Effective mass along ∇y from the ground state's density, in an oblique lattice with plane group p2

In the infinite continuum, H = −∇² + (∇²√ρ)/√ρ has ground state √ρ, where

ρ = 1 + 0.2 C₁ − 0.2 C₂ + 0.25 C₃
C₁ = cos x
C₂ = cos y
C₃ = cos(x + y)

The coordinates are the phases of the reciprocal basis vectors, in which ∇² = ∂x² + 0.5∂x∂y + 1.25∂y². For small k along ∇y the lowest band is φ|k|². Bound φ = m/m*, which is also a mean-field condensate's superfluid fraction at this density.

Bounds are rounded outwards (lower ones down, upper ones up). Percentages come from the printed numbers.

For periodic u, the state √ρ exp(iκ(y + u)) has energy κ²J, where J = ⟨ρ|∇(y + u)|²⟩ is a mean over the cell. The best u is exact to order κ², so φ = min J/1.25. Subdivision and a term-by-term estimate prove 0.35 ≤ ρ ≤ 1.34, so φ ≥ 0.35. By Cauchy–Schwarz, any conserved current also gives a lower bound. A uniform one gives φ ≥ 1/⟨1/ρ⟩ ≥ 0.89. At fixed y, ρ averages to 1 − 0.2 cos y, so the best u(y) gives the harmonic mean of that, φ ≤ 0.980.

Any u has a residual r = ∇·ρ∇(y + u), and correcting it would lower J by exactly ⟨r (−∇·ρ∇)⁻¹ r⟩. Replacing ρ there by its extremes puts the minimum between J − R/0.35 and J − R/1.34, where R = ⟨r (−∇²)⁻¹ r⟩. These nine waves are needed, with −∇²f = tf:

wave | t | mean square
f₁ = sin x | 1 | 1/2
f₂ = sin y | 1.25 | 1/2
f₃ = sin(x + y) | 2.75 | 1/2
f₄ = sin(x − y) | 1.75 | 1/2
f₅ = sin 2x | 4 | 1/2
f₆ = sin 2y | 5 | 1/2
f₇ = sin(2x + y) | 6.25 | 1/2
f₈ = sin(x + 2y) | 7 | 1/2
f₉ = sin(2x + 2y) | 11 | 1/2

∇y·∇C₁ = −0.25 f₁, ∇y·∇C₂ = −1.25 f₂ and ∇y·∇C₃ = −1.5 f₃. So u = 0 has r = −0.05 f₁ + 0.25 f₂ − 0.375 f₃ and R = 0.05²×(1/2)/1 + 0.25²×(1/2)/1.25 + 0.375²×(1/2)/2.75 ≈ 0.05182, giving 0.881 ≤ φ ≤ 0.970, which gains nothing from below. Next vary u in f₁, f₂ and f₃.

−∇·(C₁∇f₁) = f₅
−∇·(C₂∇f₁) = (5/8) f₃ + (3/8) f₄
−∇·(C₃∇f₁) = (1/8) f₂ + (9/8) f₇
−∇·(C₁∇f₂) = (3/4) f₃ − (1/2) f₄
−∇·(C₂∇f₂) = (5/4) f₆
−∇·(C₃∇f₂) = (1/8) f₁ + (11/8) f₈
−∇·(C₁∇f₃) = (3/4) f₂ + 2 f₇
−∇·(C₂∇f₃) = (5/8) f₁ + (17/8) f₈
−∇·(C₃∇f₃) = (11/4) f₉

With coefficients c₁, c₂ and c₃, J = 1.25 + 0.05 c₁ − 0.25 c₂ + 0.375 c₃ + 0.5 c₁² + 0.03125 c₁c₂ − 0.125 c₁c₃ + 0.625 c₂² + 0.15 c₂c₃ + 1.375 c₃². Near its minimum, u = −0.08 f₁ + 0.22 f₂ − 0.15 f₃ has J ≈ 1.19214 and
r = 0.004375 f₁ − 0.0055 f₃ + 0.016 f₄ + 0.016 f₅ + 0.055 f₆ + 0.0825 f₇ − 0.139375 f₈ + 0.103125 f₉.
Then R ≈ 0.00284 (its largest parts being 49% from f₈, 19% from f₇ and 17% from f₉), so 0.9472 ≤ φ ≤ 0.9521. The best u has the symmetry of ∇y·∇ρ, and all such waves up to a cutoff give:

symmetrized waves in u | J/1.25 ≤ | φ ≥ | φ ≤ | width/(1 − φ) | time
4 with t ≤ 2.75 | 0.9537 | 0.9472 | 0.9520 | 9.7% | 0.8 ms
9 with t ≤ 6.25 | 0.9529 | 0.9477 | 0.9516 | 7.9% | 9 ms
20 with t ≤ 13.75 | 0.95077 | 0.95040 | 0.95068 | 0.57% | 1 ms
44 with t ≤ 30.25 | 0.950608 | 0.950585 | 0.950602 | 0.034% | 1 ms
98 with t ≤ 68 | 0.95059746 | 0.95059714 | 0.95059738 | 0.00049% | 1 ms

So 1.05197007 ≤ m*/m ≤ 1.05197035. Second order in ρ − 1 gives 1 − 0.05182/1.25, which is provably too high, by about 16% of 1 − φ. Along ∇x, φ lies in [0.9541, 0.9542], so that direction is lighter.

Changing the modulation gives:

ρ | second order | certified φ
1 + 0.1 C₁ − 0.1 C₂ + 0.125 C₃ | 0.9896 | [0.9889, 0.9890]
1 − 0.1 C₁ + 0.1 C₂ − 0.125 C₃ | 0.9896 | [0.9900, 0.9901]
1 − 0.2 C₂ + 0.25 C₃ | 0.9595 | [0.9577, 0.9578]
1 + 0.2 C₁ + 0.25 C₃ | 0.9785 | [0.9776, 0.9777]
1 + 0.2 C₁ − 0.2 C₂ | 0.9790 | [0.9785, 0.9786]